Symmetry sectors of spinless fermions on an octahedron

The bonds ⟨ij⟩ are 1–2, 1–3, 1–4, 1–5, 2–3, 2–4, 2–6, 3–5, 3–6, 4–5, 4–6, 5–6. N fermions have H = Σ [V nᵢnⱼ − t(cᵢ†cⱼ + cⱼ†cᵢ)]. Enclose the lowest eigenvalue E₀, and find its symmetry, for
  (a) N = 3; t = 1; V = 2
  (b) N = 3; t = −1; V = 3
  (c) N = 3; t = 1; V = −1

The distance from E₀ to the levels of any other sector is rounded down.

(a) Label each site by its occupation, and order the creation operators by site. A symmetry relabels them, and reordering gives a sign. Split the 20 states by their signs under the site swap (1 2)(3 4)(5 6), the site swap (1 5)(2 6)(3 4) and the site swap (1 6)(2 5)(3 4). In a sector, the amplitudes of a few configurations fix the rest, and each row below gives Hψ at one of them.

Sector (+ + +), on 110010: one level, 6.

Sector (+ + −), on 111000, 101100, 101010: [[6, 2, 0], [2, 6, −2], [0, −2, 6]]. Each diagonal entry, less the sizes of the rest of its row, gives the start of a Gershgorin disc: 4, 2, 4. So no level is below 2.

Sector (+ − +), on 111000, 101100, 101001: [[6, 2, 2], [2, 4, −2], [2, −2, 4]]. Its characteristic polynomial is x³ − 14x² + 52x − 24 = (x − 6)(x² − 8x + 4). The lowest root is 4 − 2√3 ≈ 0.5359.

Sector (+ − −), on 110010, 101010, 101001: [[4, −2, 2], [−2, 6, −2], [2, −2, 4]]. Its polynomial is x³ − 14x² + 52x − 56 = (x − 2)(x² − 12x + 28). The factor x² − 12x + 28 first vanishes at 6 − 2√2 ≈ 3.17. The lowest root is 2.

Sector (− + +), on 101100, 101010, 101001: [[4, −2, −2], [−2, 6, −2], [−2, −2, 4]]. Its polynomial is that of (+ − +).

Sector (− + −), on 111000, 110010, 101001: [[6, −2, 2], [−2, 4, −2], [2, −2, 4]]. Its polynomial is that of (+ − −).

Sector (− − +), on 111000, 110010, 101010: [[6, −2, 0], [−2, 2, −2], [0, −2, 6]]. Its polynomial is that of (+ − +).

Sector (− − −), on 101100: one level, 2.

So E₀ = 4 − 2√3 ≈ 0.5359, in sectors (+ − +), (− + +) and (− − +). Every level of the other sectors is at least 1.46 higher. A bound from the fully symmetric sector alone would have been false.

(b) Split the 20 states by their signs under the site swap (1 2)(3 4)(5 6), the site swap (1 5)(2 6)(3 4) and the site swap (1 6)(2 5)(3 4).

Sector (+ + +), on 110010: one level, 4.

Sector (+ + −), on 111000, 101100, 101010: [[9, −2, 0], [−2, 4, 2], [0, 2, 9]]. Its polynomial is x³ − 22x² + 145x − 252 = (x − 9)(x² − 13x + 28). The lowest root is 13/2 − √57/2 ≈ 2.7251.

Sector (+ − +), on 111000, 101100, 101001: [[9, −2, −2], [−2, 6, 2], [−2, 2, 6]]. Its polynomial is x³ − 21x² + 132x − 256 = (x − 4)(x² − 17x + 64). The factor x² − 17x + 64 first vanishes at 17/2 − √33/2 ≈ 5.63. The lowest root is 4.

Sector (+ − −), on 110010, 101010, 101001: [[6, 2, −2], [2, 9, 2], [−2, 2, 6]]. Its polynomial is x³ − 21x² + 132x − 224 = (x − 8)(x² − 13x + 28). The lowest root is 13/2 − √57/2 ≈ 2.7251.

Sector (− + +), on 101100, 101010, 101001: [[6, 2, 2], [2, 9, 2], [2, 2, 6]]. Its polynomial is that of (+ − +).

Sector (− + −), on 111000, 110010, 101001: [[9, 2, −2], [2, 6, 2], [−2, 2, 6]]. Its polynomial is that of (+ − −).

Sector (− − +), on 111000, 110010, 101010: [[9, 2, 0], [2, 8, 2], [0, 2, 9]]. Gershgorin's discs start at 7, 4, 7. So no level is below 4.

Sector (− − −), on 101100: one level, 8.

So E₀ = 13/2 − √57/2 ≈ 2.7251, in sectors (+ + −), (+ − −) and (− + −). Every level of the other sectors is at least 1.27 higher. A bound from the fully symmetric sector alone would have been false.

(c) Split the 20 states by their signs under the site swap (1 2)(3 4)(5 6), the site swap (1 5)(2 6)(3 4) and the site swap (1 6)(2 5)(3 4).

Sector (+ + +), on 110010: one level, 0.

Sector (+ + −), on 111000, 101100, 101010: [[−3, 2, 0], [2, 0, −2], [0, −2, −3]]. Gershgorin's discs start at −5, −4, −5. So no level is below −5.

Sector (+ − +), on 111000, 101100, 101001: [[−3, 2, 2], [2, −2, −2], [2, −2, −2]]. Its polynomial is x³ + 7x² + 4x = x(x² + 7x + 4). The lowest root is −7/2 − √33/2 ≈ −6.3723.

Sector (+ − −), on 110010, 101010, 101001: [[−2, −2, 2], [−2, −3, −2], [2, −2, −2]]. Its polynomial is x³ + 7x² + 4x − 32 = (x + 4)(x² + 3x − 8). The lowest root is −3/2 − √41/2 ≈ −4.7016.

Sector (− + +), on 101100, 101010, 101001: [[−2, −2, −2], [−2, −3, −2], [−2, −2, −2]]. Its polynomial is that of (+ − +).

Sector (− + −), on 111000, 110010, 101001: [[−3, −2, 2], [−2, −2, −2], [2, −2, −2]]. Its polynomial is that of (+ − −).

Sector (− − +), on 111000, 110010, 101010: [[−3, −2, 0], [−2, −4, −2], [0, −2, −3]]. Its polynomial is x³ + 10x² + 25x + 12 = (x + 3)(x² + 7x + 4). The lowest root is −7/2 − √33/2 ≈ −6.3723.

Sector (− − −), on 101100: one level, −4.

So E₀ = −7/2 − √33/2 ≈ −6.3723, in sectors (+ − +), (− + +) and (− − +). Every level of the other sectors is at least 1.37 higher. A bound from the fully symmetric sector alone would have been false.